XY octahedron of six spins with a mode that reaches two spins

With Pauli matrices X, Y, Z, and no cut-off on the quanta, whose energy is the unit,
H = h + a†a + gV(a + a†), g = 0.5,
h = 0.5(X₁X₂ + Y₁Y₂ + X₁X₃ + Y₁Y₃ + X₁X₄ + Y₁Y₄ + X₁X₅ + Y₁Y₅ + X₂X₃ + Y₂Y₃ + X₂X₄ + Y₂Y₄ + X₂X₆ + Y₂Y₆ + X₃X₅ + Y₃Y₅ + X₃X₆ + Y₃Y₆ + X₄X₅ + Y₄Y₅ + X₄X₆ + Y₄Y₆ + X₅X₆ + Y₅Y₆),
V = Z₂ + Z₆.
Enclose the lowest energy E.

Bounds, which may include a small safety margin, are rounded outwards (lower ones down, upper ones up). Gaps come from the printed numbers.

h has the lowest level −4.000. With |A|² = A†A, dropping |a + gV|² leaves h − 0.25V² ≥ −4.426, where
V² = 2 + 2Z₂Z₆.
The bound ignores the commutators
C = [h, V] = −i(X₁Y₂ − Y₁X₂ − X₂Y₃ + Y₂X₃ − X₂Y₄ + Y₂X₄ + X₃Y₆ − Y₃X₆ + X₄Y₆ − Y₄X₆ + X₅Y₆ − Y₅X₆),
D = [V, C] = −2(X₁X₂ + Y₁Y₂ + X₂X₃ + Y₂Y₃ + X₂X₄ + Y₂Y₄ + X₃X₆ + Y₃Y₆ + X₄X₆ + Y₄Y₆ + X₅X₆ + Y₅Y₆),
C†C = 12 − 2(Z₁Z₂ − X₁X₃ − Y₁Y₃ − X₁X₄ − Y₁Y₄ + Z₂Z₃ + Z₂Z₄ − X₃X₅ − Y₃Y₅ + Z₃Z₆ − X₄X₅ − Y₄Y₅ + Z₄Z₆ + Z₅Z₆) + 4(X₂X₆ + Y₂Y₆ + X₃X₄ + Y₃Y₄) + 2(X₁Y₂X₃Y₆ − X₁Y₂Y₃X₆ − Y₁X₂X₃Y₆ + Y₁X₂Y₃X₆ + X₁Y₂X₄Y₆ − X₁Y₂Y₄X₆ − Y₁X₂X₄Y₆ + Y₁X₂Y₄X₆ + X₁Y₂X₅Y₆ − X₁Y₂Y₅X₆ − Y₁X₂X₅Y₆ + Y₁X₂Y₅X₆ − X₂X₃Y₄Y₆ − X₂Y₃X₄Y₆ − Y₂X₃Y₄X₆ − Y₂Y₃X₄X₆ − X₂Y₃X₅Y₆ + X₂Y₃Y₅X₆ + Y₂X₃X₅Y₆ − Y₂X₃Y₅X₆ − X₂Y₄X₅Y₆ + X₂Y₄Y₅X₆ + Y₂X₄X₅Y₆ − Y₂X₄Y₅X₆) + 4(X₂Y₃Y₄X₆ + Y₂X₃X₄Y₆).

Eigenstates have ⟨[H, Va]⟩ = ⟨(C − V)a − gV²⟩ = 0. Adding cg times this and its adjoint turns the square into |a + g(1 − c)V − gcC|², and leaves h − g²[(1 + c²)V² − c(1 − c)D + c²C†C]. Its lowest level, a lower bound on E for any c, is at least −4.247 at c = 0.1, −4.207 at 0.15, −4.198 at 0.2, −4.222 at 0.25 and −4.278 at 0.3 (near the best of eleven values tried, 20 ms in all). For c = 0.2 the operator is
h − 0.26V² + 0.04D − 0.01C†C.

The adiabatic bound works with the coordinate q = (a + a†)/2 instead. The zero-point energy of an oscillator of frequency κ gives a†a ≥ (1 − κ²)q² − (1 − κ)/2, and what is left can be minimized at each q. The lowest level of h + qV is concave in q, so it lies above its chords, and its slope is at most 2 in size. At q = 0, ±0.2, …, ±1.2 it is at least −4.001, −4.021, −4.083, −4.191, −4.346, −4.683, −5.049. With κ = 0.5 the worst piece is −4.001 − 0.1q + 0.75q² − 0.25, at q ≈ 0.067, so E ≥ −4.255. A finer and wider grid gives −4.251 at κ = 0.5, and a coherent state at q = 0 gives E ≤ −3.999.

Ritz gives −4.092 with 1 quantum, −4.1095 with 2 and −4.113383 with 4. From below, E ≥ x if every 64×64 pivot Fₙ = h + n − x − (n + 1)g²VFₙ₊₁⁻¹V is positive, where a completed square shows Fₙ ≥ n/2 for large n. With that and Ritz at 17 quanta, E is in [−4.1134639, −4.1134638] (0.1 s). Relative to the shift from h's level (≈ 0.113) the gaps are 277% (square), 75% (commutator) and 122% (adiabatic).

uncertified means | h | V² | D | C†C
lowest level at c = 0 | −3.91 | 2.06 | 9.97 | 14.15
at c = 0.2 | −3.96 | 1.84 | 9.28 | 13.54
Ritz state, with ⟨a†a⟩ ≈ 0.064 | −3.88 | 1.67 | 8.52 | 14.64

As g varies, with the lower bounds on the left:
g | square | commutator (c) | adiabatic (κ) | E | coherent state
0.125 | −4.022 | −4.011 (0.2) | −4.016 (0.97) | [−4.006, −4.005] | −3.999
0.25 | −4.090 | −4.043 (0.2) | −4.051 (0.9) | [−4.024, −4.023] | −3.999
0.375 | −4.218 | −4.102 (0.2) | −4.126 (0.75) | [−4.057, −4.056] | −3.999
0.5 | −4.426 | −4.198 (0.2) | −4.251 (0.5) | [−4.114, −4.113] | −3.999
0.75 | −5.176 | −4.865 (0.1) | −5.272 (0.1) | [−4.814, −4.813] | −4.799
1 | −6.582 | −6.525 (0.05) | −6.968 (0.05) | [−6.489, −6.488] | −6.482